The Neumann gap of a polyomino of 23 squares

· · · · · A B ·
· · · · C D E ·
· · F G H I J K
· · L M N O P ·
Q R S T U · V ·
· · · · W · · ·

With ∂ψ/∂n = 0 on the boundary of these 23 unit squares, the continuum −∇² has λ₁ = 0. Bound λ₂. Refine the bounds with high-order elements.

Bounds are rounded outwards (lower ones down, upper ones up). Widths come from the printed bounds.

Let m be the mean of ψ on a square. Over adjacent pairs, Σ(m − m′)² ≤ ∫|∇ψ|², and the variance within the squares is at most ∫|∇ψ|²/π². Adding the variances between and within them gives 1/λ₂ ≤ 1/a + 1/π², where a is the gap of the squares' graph Laplacian.

Dropping BE, DI, EJ, LM, MN, NO, OP, ST and TU leaves a tree. Join every pair of squares by its path. By Cauchy–Schwarz, 23/a is at most the largest total length of the paths through one link.

link | smaller side | sizes | each side's summed distances to it | total length
GH | FGLMQRST | 8, 15 | 18, 34 | 8×15 + 15×18 + 8×34 = 662
FG | FLQRS | 5, 18 | 10, 52 | 5×18 + 18×10 + 5×52 = 530
HI | IJKOPV | 6, 17 | 9, 45 | 6×17 + 17×9 + 6×45 = 525
FL | LQRS | 4, 19 | 6, 70 | 4×19 + 19×6 + 4×70 = 470
CH | ABCDE | 5, 18 | 8, 47 | 5×18 + 18×8 + 5×47 = 469
CD | ABDE | 4, 19 | 4, 65 | 4×19 + 19×4 + 4×65 = 412
IJ | JKPV | 4, 19 | 4, 63 | 4×19 + 19×4 + 4×63 = 404
LS | QRS | 3, 20 | 3, 89 | 3×20 + 20×3 + 3×89 = 387
HN | NUW | 3, 20 | 3, 54 | 3×20 + 20×3 + 3×54 = 282
RS | QR | 2, 21 | 1, 109 | 2×21 + 21×1 + 2×109 = 281
AD | AB | 2, 21 | 1, 85 | 2×21 + 21×1 + 2×85 = 233
JP | PV | 2, 21 | 1, 83 | 2×21 + 21×1 + 2×83 = 229
NU | UW | 2, 21 | 1, 74 | 2×21 + 21×1 + 2×74 = 211
GM | MT | 2, 21 | 1, 64 | 2×21 + 21×1 + 2×64 = 191
QR | Q | 1, 22 | 0, 130 | 22 + 130 = 152
AB | B | 1, 22 | 0, 106 | 22 + 106 = 128
PV | V | 1, 22 | 0, 104 | 22 + 104 = 126
UW | W | 1, 22 | 0, 95 | 22 + 95 = 117
DE | E | 1, 22 | 0, 87 | 22 + 87 = 109
JK | K | 1, 22 | 0, 85 | 22 + 85 = 107
MT | T | 1, 22 | 0, 85 | 22 + 85 = 107
IO | O | 1, 22 | 0, 70 | 22 + 70 = 92

So a ≥ 23/662 and λ₂ ≥ 0.0346. The full Laplacian has the diagonal (2, 2, 2, 4, 3, 2, 3, 4, 4, 4, 1, 3, 4, 4, 3, 3, 1, 2, 3, 3, 3, 1, 1). With 0.148 taken off it, the pivots are 1.85, 1.31, 1.85, 2.55, 1.31, 1.85, 2.31, 2.70, 2.56, 2.15, 0.386, 2.15, 2.52, 2.50, 1.08, −1.90, 0.852, 0.678, 0.946, 1.55, 2.83, 0.231, 0.016. Only P's is negative, so a > 0.148 and λ₂ ≥ 0.145. From above, try a bilinear ψ with these corner values:

  ·   ·   ·   ·   · −12 −12 −12   ·
  ·   ·   ·   ·  −6  −9 −11 −12   ·
  ·   ·   8   6  −2  −6 −10 −11 −12
  ·   ·   9   7   2  −3  −8 −11 −12
 24  22  15  10   5   0  −8 −10   ·
 24  22  17  11   7   6 −10 −10   ·
  ·   ·   ·   ·   7   7   ·   ·   ·

Summed from A to W, ∫|∇ψ|² = (34 + 4 + 148 + 82 + 12 + 30 + 300 + 196 + 160 + 34 + 6 + 204 + 204 + 204 + 276 + 40 + 24 + 226 + 196 + 136 + 166 + 16 + 4)/6 = 1351/3, ∫ψ² = (4372 + 4972 + 1264 + 2956 + 4362 + 2040 + 528 + 280 + 1720 + 3616 + 4764 + 3882 + 1398 + 138 + 948 + 3100 + 19056 + 13108 + 6418 + 2518 + 808 + 3256 + 1642)/36 = 43573/18 and ∫ψ = 1/4. Without its mean, ψ gives λ₂ ≤ 0.187. On triangles of diameter h, Crouzeix–Raviart elements with Liu's correction, and conforming linear ones, give these lower and upper bounds:

h | edges | lower | upper | width/upper | time
1 | 153 | 0.157 | 0.186 | 16% | 10 ms
1/2 | 582 | 0.165 | 0.176 | 6.3% | 30 ms
1/4 | 2268 | 0.1681 | 0.1724 | 2.5% | 70 ms
1/8 | 8952 | 0.1693 | 0.1710 | 0.99% | 0.6 s (also bounding λ₃ to λ₆)

The finest mesh also proves λ₃ ≥ ρ = 0.418. For a normalized trial state u of energy Λ < ρ and a field σ with div σ = −Λu and σ·n = 0 on the walls, let η² = ∫|σ − ∇u|². Lehmann–Goerisch gives 1/λ₂ ≤ 1/Λ + ρη²/(Λ²(ρ − Λ)).

degree | triangles | η² | lower | upper Λ | width/upper | time
2 | 92 | 0.00313 | 0.1671 | 0.17236 | 3.1% | 30 ms
3 | 284, graded | 4.2×10⁻⁵ | 0.170104 | 0.1701756 | 0.042% | 60 ms
4 | 476, graded | 1.2×10⁻⁶ | 0.1701442 | 0.1701463 | 0.0012% | 0.2 s